Two-electron density-matrix bounds for H₃GeSH with Ge–S at 2.7 Å, (6e, 6o)

The model geometry is Cs, with these bond lengths in Å: Ge–S 2.23; S–H1 1.35; Ge–H2 1.53; Ge–H3, Ge–H4 1.54. Angles: H2–Ge–S 105°, H3–Ge–S 111°, H1–S–Ge 95°. Dihedrals: H3–Ge–S–H1 −61°, H2–Ge–S–H1 180°. From there Ge–S is set to 2.7 Å, the pieces moving rigidly. H is the Coulomb Hamiltonian of 6 electrons in the 6 natural orbitals of a ¹A′ CASSCF/cc-pVDZ solution, with 23 inner orbitals (16 a′, 7 a″) kept full. This finite model is defined by its integrals in double precision, and its lower bounds say nothing about the continuum.

Orbitals (Cs labels; main atomic weights):
1 (a′): σ(Ge–H2); H2 1s 48%, Ge 4p 32%
2 (a′): σ(S–H1); S 3p 52%, H1 1s 39%
3 (a′): σ(Ge–S); S 3p 64%, Ge 4p 28%
4 (a′): σ*(Ge–S); Ge 4p 39%, S 3p 34%
5 (a′): σ*(S–H1); H1 1s 50%, S 3p 35%
6 (a′): σ*(Ge–H2); Ge 4p 39%, H2 1s 39%

The determinant Φ with occupations |222000⟩ lies at −2475.1751 hartree. E is H's lowest singlet eigenvalue, in millihartree (mEh) from there, and −E will be called the correlation energy. How closely does each positivity condition bound E, and what does it forbid?

Energy bounds are rounded outwards (lower ones down, upper ones up). The gaps and percentages that follow come from the printed numbers, and are rounded down where marked ≥.

⟨H⟩ is linear in the one- and two-electron density matrices (the moments), so its minimum under conditions that every state obeys is a lower bound, here certified in interval arithmetic. The minimizing moments are called the optimum. With annihilators a, occupations n = a†a and their total N, ⟨B†B⟩ ≥ 0 for any linear combination B of monomials aa (D), a†a† (Q) or a†a (G). For aaa (T1) or a†aa (T2), the three-electron terms cancel in ⟨B†B + BB†⟩ ≥ 0. The moments are spin-invariant, and obey the sum rules ⟨X(N − 6)⟩ = ⟨XS_z⟩ = 0 for X = 1 or a†a. So the 6 electrons form 6 singlet and 9 triplet pairs, as do the 6 holes. The 372 distinct moments fill blocks of these sizes.
operators | A′
D, Q, spin 0 | 21
D, Q, spin 1 | 15
G, spin 0 | 36
G, spin 1 | 36
T1, spin 1/2 | 70
T1, spin 3/2 | 20
T2, spin 1/2 | 216
T2, spin 3/2 | 90

H couples Φ by V = 106 mEh to a function with occupations |220200⟩ that lies Δ = 573 above it, so those two alone reach about Δ/2 − √(V² + Δ²/4) = −19. Full CI (175 ¹A′ functions) gives a state Ψ with the leading weights |222000⟩ 0.946, |220200⟩ 0.029, |202020⟩ 0.0087, |022002⟩ 0.0060, |022101⟩ 0.0014, |211110⟩ 0.0012 and occupations 1.978, 1.976, 1.936, 0.065, 0.024, 0.021. Ψ proves E ≤ −52.0548 and is numerically exact, so a lower bound's gap to that is its own slack. Among cheaper upper bounds, CISD (55 functions) gives −50.31, CISDT (120 functions) gives −50.38 and CISDTQ (165 functions) gives −52.0405.

In the ladder, Pauli caps each spin orbital at one electron. An eigenvalue is the least value of a condition's mean square over B with coefficients of norm 1, and the last column has those below −10⁻⁵ of the next two conditions, at each optimum.
conditions | E ≥ | gap | gap over −E | seconds | eigenvalues
D | −2251 | 2198.9452 | 4224% | 0.06 | Q −2.0, G −6.0
D+Pauli | −1406 | 1353.9452 | 2601% | 0.06 | Q −1.0, G −3.1
DQ | −103.2 | 51.1452 | 98% | 0.08 | G −0.25, T1 −0.11
DG | −55.13 | 3.0752 | 5.9% | 0.1 | Q −0.023, T1 −0.020
DQG | −54.13 | 2.0752 | 4.0% | 0.2 | T1 −0.0036, T2 −0.0056
DQG+T1 | −52.289 | 0.2342 | 0.45% | 0.3 | T2 −0.0013
DQG+T2 | −52.0752 | 0.0204 | 0.039% | 1.5 | –
DQG+T1+T2 | −52.0747 | 0.0199 | 0.038% | 1.7 | –

D alone lets orbital 2 [σ(S–H1)] hold 2.99 electrons, and Pauli closes 38% of the D gap.

The D+Pauli optimum violates Q, for example on orbital 2 [σ(S–H1)]. For B = a†₂↑a†₂↓, B†B = (1−n₂↑)(1−n₂↓) = 1 − n₂↑ − n₂↓ + n₂↑n₂↓ has the mean 0.010 in Ψ, but −0.699 in that optimum. In all, Q closes 96% of the D+Pauli gap. Imposing this inequality alone gives E ≥ −1306, or 7.7% of the gain from Q.

The DQ optimum violates G, for example on orbital 3 [σ(Ge–S)]. For B = a†₃↑a₃↓, B†B = (1−n₃↑)n₃↓ = n₃↓ − n₃↑n₃↓ has the mean 0.001 in Ψ, but −0.040 in that optimum. In all, G closes 96% of the DQ gap. Imposing this inequality alone gives E ≥ −99.9, or 6.7% of the gain from G.

The DG optimum violates Q, for example on orbitals 1 [σ(Ge–H2)], 3 [σ(Ge–S)] and 4 [σ*(Ge–S)]. Take B₁ = a†₄↑a†₄↓, B₂ = a†₃↑a†₃↓ and B₃ = a†₁↑a†₁↓.
rounded mean of | Ψ | DG
B₁†B₁ = (1−n₄↑)(1−n₄↓) = 1 − n₄↑ − n₄↓ + n₄↑n₄↓ | 0.965 | 0.964
B₂†B₂ = (1−n₃↑)(1−n₃↓) = 1 − n₃↑ − n₃↓ + n₃↑n₃↓ | 0.031 | 0.032
B₃†B₃ = (1−n₁↑)(1−n₁↓) = 1 − n₁↑ − n₁↓ + n₁↑n₁↓ | 0.009 | 0.010
B₁†B₂ = a₄↓a₄↑a†₃↑a†₃↓ = a†₃↑a†₃↓a₄↓a₄↑ | −0.171 | −0.176
B₁†B₃ = a₄↓a₄↑a†₁↑a†₁↓ = a†₁↑a†₁↓a₄↓a₄↑ | −0.014 | −0.033
B₂†B₃ = a₃↓a₃↑a†₁↑a†₁↓ = a†₁↑a†₁↓a₃↓a₃↑ | 0.002 | −0.009
For B = B₁ + 4B₂ + 3B₃, the last column gives ⟨B†B⟩ = 0.964 + 16×0.032 + 9×0.010 − 8×0.176 − 6×0.033 − 24×0.009 = −0.256, against 0.138 in Ψ. In all, Q closes 33% of the DG gap. Imposing this 3×3 block alone gives E ≥ −55.02, or 11% of the gain from Q. All of Q on these 3 orbitals gives E ≥ −54.94, or 19% of that gain.

The DQG optimum violates T1, for example on orbitals 2 [σ(S–H1)], 3 [σ(Ge–S)], 4 [σ*(Ge–S)] and 5 [σ*(S–H1)]. Take B₁ = a₄↑a₂↓a₂↑ and B₂ = a₅↑a₃↓a₂↑ (braces are anticommutators).
rounded mean of | Ψ | DQG
{B₁†, B₁} = n₂↑n₂↓n₄↑ + (1−n₂↑)(1−n₂↓)(1−n₄↑) = 1 − n₂↑ − n₂↓ − n₄↑ + n₂↑n₂↓ + n₂↑n₄↑ + n₂↓n₄↑ | 0.0407 | 0.0414
{B₂†, B₂} = n₂↑n₃↓n₅↑ + (1−n₂↑)(1−n₃↓)(1−n₅↑) | 0.0018 | −0.0001
{B₁†, B₂} = [n₂↑ + (1−n₂↑)]a†₂↓a†₄↑a₅↑a₃↓ = a†₂↓a†₄↑a₅↑a₃↓ | 0.0035 | 0.0059
The last column's −0.0001 for B₂ is already impossible, and the cross term makes it worse. For B = B₁ − 5B₂, ⟨B†B + BB†⟩ = 0.0414 − 25×0.0001 − 10×0.0059 = −0.0201, against 0.0507 in Ψ. In all, T1 closes 89% of the DQG gap. Imposing this 2×2 block alone gives E ≥ −54.11, or 1.1% of the gain from T1. All of T1 on these 4 orbitals gives E ≥ −53.757, or 20% of that gain.

The DQG optimum violates T2, for example on orbitals 2 [σ(S–H1)], 4 [σ*(Ge–S)] and 5 [σ*(S–H1)]. Take B₁ = a†₅↓a₄↑a₂↑ and B₂ = a†₄↓a₅↑a₂↑.
rounded mean of | Ψ | DQG
{B₁†, B₁} = n₂↑n₄↑(1−n₅↓) + (1−n₂↑)(1−n₄↑)n₅↓ = n₅↓ + n₂↑n₄↑ − n₂↑n₅↓ − n₄↑n₅↓ | 0.0411 | 0.0404
{B₂†, B₂} = n₂↑(1−n₄↓)n₅↑ + (1−n₂↑)n₄↓(1−n₅↑) | 0.0016 | −0.0002
{B₁†, B₂} = −[n₂↑ + (1−n₂↑)]a†₄↑a†₄↓a₅↓a₅↑ = −a†₄↑a†₄↓a₅↓a₅↑ | −0.0018 | −0.0060
The last column's −0.0002 for B₂ is already impossible, and the cross term makes it worse. For B = B₁ + 5B₂, ⟨B†B + BB†⟩ = 0.0404 − 25×0.0002 − 10×0.0060 = −0.0246, against 0.0631 in Ψ. In all, T2 closes 99.0% of the DQG gap. Imposing this 2×2 block alone gives E ≥ −54.11, or 1.0% of the gain from T2. All of T2 on these 3 orbitals gives E ≥ −54.09, or 1.9% of that gain.

T2 closes 92% of the DQG+T1 gap. Its eigenvalue −0.0013 at that optimum belongs to B = 0.35 n₆↑a₁↑ + 0.35 n₅↑a₂↑ + 0.34 n₆↓a₁↑ + 0.33 n₅↓a₂↑ − 0.24 n₂↓a₂↑ + …

The optima's moments, here and above, are uncertified. In this selection, n with no arrow counts both spins.
rounded mean of | Ψ | DQG+T1+T2 | DQG+T1 | DQG | DQ
n₁ | 1.978 | 1.978 | 1.978 | 1.977 | 1.887
n₂ | 1.976 | 1.976 | 1.975 | 1.974 | 1.876
n₃ | 1.936 | 1.936 | 1.935 | 1.933 | 1.880
n₄ | 0.065 | 0.065 | 0.066 | 0.069 | 0.120
n₅ | 0.024 | 0.025 | 0.025 | 0.026 | 0.125
n₆ | 0.021 | 0.021 | 0.021 | 0.021 | 0.113
a†₄↑a†₄↓a₃↓a₃↑ | −0.171 | −0.171 | −0.171 | −0.173 | −0.305
a†₅↑a†₅↓a₂↓a₂↑ | −0.095 | −0.095 | −0.095 | −0.099 | −0.171
a†₆↑a†₆↓a₁↓a₁↑ | −0.079 | −0.079 | −0.079 | −0.080 | −0.134

So −52.0747 ≤ E ≤ −52.0548. CISD provably holds at least 50.31/54.13 ≥ 92.9% of the correlation energy by DQG, and 50.31/52.0747 ≥ 96.6% by DQG+T1+T2.